Classical Heisenberg spins on the hcp lattice, with J₁, J₁′, J₂, J₃ and J₄

The infinite hcp lattice consists of the integer points (x, y, z) with x − y ≡ 0 mod 3 for even z and x − y ≡ 1 mod 3 for odd z, with metric R² = x² + xy + y² + 2z². Each site has a classical unit vector S in three dimensions, and H = Σ J Sᵢ·Sⱼ, counting each pair once, with couplings labelled by symmetry class.

class | R² | example | pairs per site
1 | 3 | (0,0,0) to (1,1,0), Δz = 0 | 3
1′ | 3 | (0,0,0) to (1,0,1), Δz = ±1 | 3
2 | 6 | (0,0,0) to (0,2,1) | 3
3 | 8 | (0,0,0) to (0,0,2) | 1
4 | 9 | (0,0,0) to (2,1,1), Δz = ±1 | 6

Bound the ground-state energy per site, E₀, for (J₁, J₁′, J₂, J₃, J₄) = (3, −1, −1, −1, 1), (20, 15, 22, 16, −4), (3, 2, −3, −1, 2) and (5, 3, 3, −2, 2).

Decimal bounds are rounded outwards (lower ones down, upper ones up). The field that saturates the spins is rounded up, and gaps come from the printed bounds.

The Luttinger–Tisza method relaxes |S| = 1 on every site to ⟨|S|²⟩ = 1 on average. The energy is then a quadratic form in Fourier modes, so E₀ ≥ min λ(k), where λ is the lowest eigenvalue of Λ = ½ Σ J e^(ik·r), summed over the separations r from one sublattice to another. Here k·r = ux + vy + wz, and the sublattices are those of (0,0,0) and (1,0,1). The nonzero upper entries are
Λ₁₁ = Λ₂₂ = J₁(cos(2u−v) + cos(u+v) + cos(u−2v)) + J₃ cos 2w
Λ₁₂ = (1/2)J₁′(e^(i(u+w)) + e^(i(u−w)) + e^(i(−v+w)) + e^(i(−v−w)) + e^(i(−u+v+w)) + e^(i(−u+v−w))) + (1/2)J₂(e^(i(2u−2v+w)) + e^(i(2u−2v−w)) + e^(i(2v+w)) + e^(i(2v−w)) + e^(i(−2u+w)) + e^(i(−2u−w))) + (1/2)J₄(e^(i(3u−v+w)) + e^(i(3u−v−w)) + e^(i(2u+v+w)) + e^(i(2u+v−w)) + e^(i(u−3v+w)) + e^(i(u−3v−w)) + e^(i(−u−2v+w)) + e^(i(−u−2v−w)) + e^(i(−2u+3v+w)) + e^(i(−2u+3v−w)) + e^(i(−3u+2v+w)) + e^(i(−3u+2v−w)))

Symmetric points of the zone, with some exact eigenvalues, are:
k₁ = (0°, 0°, 0°): 3J₁ − 3J₁′ − 3J₂ + J₃ − 6J₄, 3J₁ + 3J₁′ + 3J₂ + J₃ + 6J₄
k₂ = (0°, 0°, 90°): 3J₁ − J₃ (×2)
k₃ = (120°, 0°, 0°): (2J₃ − 3J₁)/2 (×2)
k₄ = (60°, −60°, 0°): 3J₂ + J₃ − J₁ − J₁′ − 2J₄, J₁′ + J₃ + 2J₄ − J₁ − 3J₂
k₅ = (120°, 0°, 90°): (−3J₁ − 2J₃)/2 (×2)
k₆ = (120°, 60°, 90°): −J₁ − J₃ (×2)

For (3, −1, −1, −1, 1), in terms of each class's mean C = ⟨Sᵢ·Sⱼ⟩, the energy per site is E = 9C₁ − 3C₁′ − 3C₂ − C₃ + 6C₄ ≥ −22. A squared sum of the spins a, b, c, … of a cluster is never negative, and averaging it over the cluster's symmetry images constrains these means. Brackets give the classes of its pairs. Elaborate squares can do better than simple ones, but are listed only where they match the best bound from λ.
On the triangle a (0,0,0), b (−1,2,0), c (2,1,1) [ab in class 1; ac, bc in 4], L₁ = ⟨|a + b + c|²⟩ = 3 + 2C₁ + 4C₄ ≥ 0.
On the regular octahedron a (0,0,0), b (1,1,0), c (−1,2,0), d (1,0,1), e (−1,1,1), f (0,2,1) [ab, ac, bc, de, df, ef in 1; ad, ae, bd, bf, ce, cf in 1′; af, be, cd in 2], ⟨|d + e + f − a − b − c|²⟩ = 6 + 12C₁ − 12C₁′ − 6C₂, so L₂ = 1 + 2C₁ − 2C₁′ − C₂ ≥ 0.
On the tetrahedron a (0,0,0), b (1,1,0), c (−1,2,0), d (0,−1,1) [ab, ac, bc in 1; ad in 1′; bd, cd in 4], ⟨|a + b + c + d|²⟩ = 4 + 6C₁ + 2C₁′ + 4C₄, so L₃ = 2 + 3C₁ + C₁′ + 2C₄ ≥ 0.
On the rectangle a (2,−1,0), b (0,0,0), c (2,1,1), d (0,2,1) [ab, cd in 1; ac, bd in 2; ad, bc in 4], ⟨|b + c − a − d|²⟩ = 4 − 4C₁ − 4C₂ + 4C₄, so L₄ = 1 − C₁ − C₂ + C₄ ≥ 0. So E + 43/5 = (3/5)L₁ + (11/5)L₂ + (7/5)L₃ + (4/5)L₄ + (1 − C₃) ≥ 0.
In floating point, λ = 8, 10, −11/2, −8, −7/2, −2 at the symmetric points. The least found is −8, at k₄. A grid of N steps along each reciprocal period misses at most B(2π/N)²/8, where B sums bounds on Λ's second derivatives in those phases. With B = 124/3, the grids N = 8, 64, 8192 (refined only where needed, in interval arithmetic) each have the least λ = −8, and so prove E₀ ≥ −11.2, −8.050, −8.0001, in 2 s.
Collinear spins at azimuth k·r + φ on the site at r (one φ for each sublattice), with k = (60°, −60°, 0°), φ = (0°, 120°), all at polar angle 90° (as whenever none is given), have C = (−1/3, −1/3, 1, 1, −1/3) and E = −8. So −8.0001 ≤ E₀ ≤ −8. Relative to the size of the upper bound, the gaps were 175% (bonds), 7.5% (squares) and 0.0013% (Luttinger–Tisza, all from the grid and rounding). The lower bound used only ⟨|S|²⟩ = 1, so it holds for every mode. The uniform mode has eigenvalue 8, so at magnetization M, E ≥ −8.0001 + 16.0001M², and a field h ≥ 32.01, which adds −hM, saturates the spins.

For (20, 15, 22, 16, −4), E = 60C₁ + 45C₁′ + 66C₂ + 16C₃ − 24C₄ ≥ −211.
On a (1,0,−1), b (1,1,0), c (2,2,0), d (0,3,0), e (1,0,1) [bc, bd, cd in 1; ab, be in 1′; ae in 3; ac, ad, ce, de in 4], L₅ = ⟨|b + c + d − a − e|²⟩ = 5 + 6C₁ − 4C₁′ + 2C₃ − 8C₄ ≥ 0.
On the sites of L₂, ⟨|a + b + c + d + e + f|²⟩ = 6 + 12C₁ + 12C₁′ + 6C₂, so L₆ = 1 + 2C₁ + 2C₁′ + C₂ ≥ 0.
On (0,0,0), (0,2,1), (0,0,2) [ab, bc in 2; ac in 3], ⟨|a + 2b + c|²⟩ = 6 + 8C₂ + 2C₃, so L₇ = 3 + 4C₂ + C₃ ≥ 0.
On the sites of L₇, L₈ = ⟨|a + b + c|²⟩ = 3 + 4C₂ + 2C₃ ≥ 0.
On the tetrahedron a (0,0,0), b (2,1,1), c (0,2,1), d (0,0,2) [bc in 1; ac, cd in 2; ad in 3; ab, bd in 4], ⟨|a − b + c + d|²⟩ = 4 − 2C₁ + 4C₂ + 2C₃ − 4C₄, so L₉ = 2 − C₁ + 2C₂ + C₃ − 2C₄ ≥ 0. So E + 543/8 = (27/14)L₅ + (369/14)L₆ + (215/28)L₇ + (5/56)L₈ + (30/7)L₉ ≥ 0.
Here λ = −11, 44, −14, −63, −46, −36 at the symmetric points. The least found is −63.1953, at k = (120°, 60°, 22.8°). With B = 1367/4, the grids N = 8, 64, 8192 have the least λ = −63.1952, −63.1952, −63.1953, and so prove E₀ ≥ −89.6, −63.61, −63.1954, in 1 s.
Coplanar spins with k = (180°, 180°, −22.8°), φ = (0°, 180°) have C = (−1/3, 0.307288, −0.921863, 0.699663, 0.307288) and E ≤ −63.1953. So −63.1954 ≤ E₀ ≤ −63.1953. The gaps were 234% (bonds), 7.4% (squares) and 0.00016% (Luttinger–Tisza, all from the grid and rounding).

For (3, 2, −3, −1, 2), E = 9C₁ + 6C₁′ − 9C₂ − C₃ + 12C₄ ≥ −37.
On the square a (0,0,0), b (1,1,0), c (−1,1,1), d (0,2,1) [ab, cd in 1; ac, bd in 1′; ad, bc in 2], ⟨|a − b + c − d|²⟩ = 4 − 4C₁ + 4C₁′ − 4C₂, so L₁₀ = 1 − C₁ + C₁′ − C₂ ≥ 0. So E + 19 = (9/2)L₃ + 3L₄ + (3/2)L₁₀ + (9/2)(1 − C₂) + (1 − C₃) ≥ 0.
Here λ = −1, 10, −11/2, −19, −7/2, −2 at the symmetric points. The least found is −19, at k₄.
Collinear spins with k = (−60°, 60°, 0°), φ = (0°, −120°) have C = (−1/3, −1/3, 1, 1, −1/3) and E = −19. So E₀ = −19. The gaps were 95% (bonds) and 0 (squares).

For (5, 3, 3, −2, 2), E = 15C₁ + 9C₁′ + 9C₂ − 2C₃ + 12C₄ ≥ −47.
On the tetrahedron a (0,0,0), b (−2,1,0), c (1,0,1), d (0,2,1) [ab, cd in 1; ac in 1′; ad in 2; bc, bd in 4], ⟨|a + b + c + d|²⟩ = 4 + 4C₁ + 2C₁′ + 2C₂ + 4C₄, so L₁₁ = 2 + 2C₁ + C₁′ + C₂ + 2C₄ ≥ 0. So E + 17 = (3/2)L₆ + 6L₁₁ + (3/2)(1 + C₂) + 2(1 − C₃) ≥ 0.
Here λ = −17, 17, −19/2, −9, −11/2, −3 at the symmetric points. The least found is −17, at k₁.
Collinear spins with k = (0°, 0°, 0°), φ = (0°, 180°) have C = (1, −1, −1, 1, −1) and E = −17. So E₀ = −17. The gaps were 176% (bonds) and 0 (squares).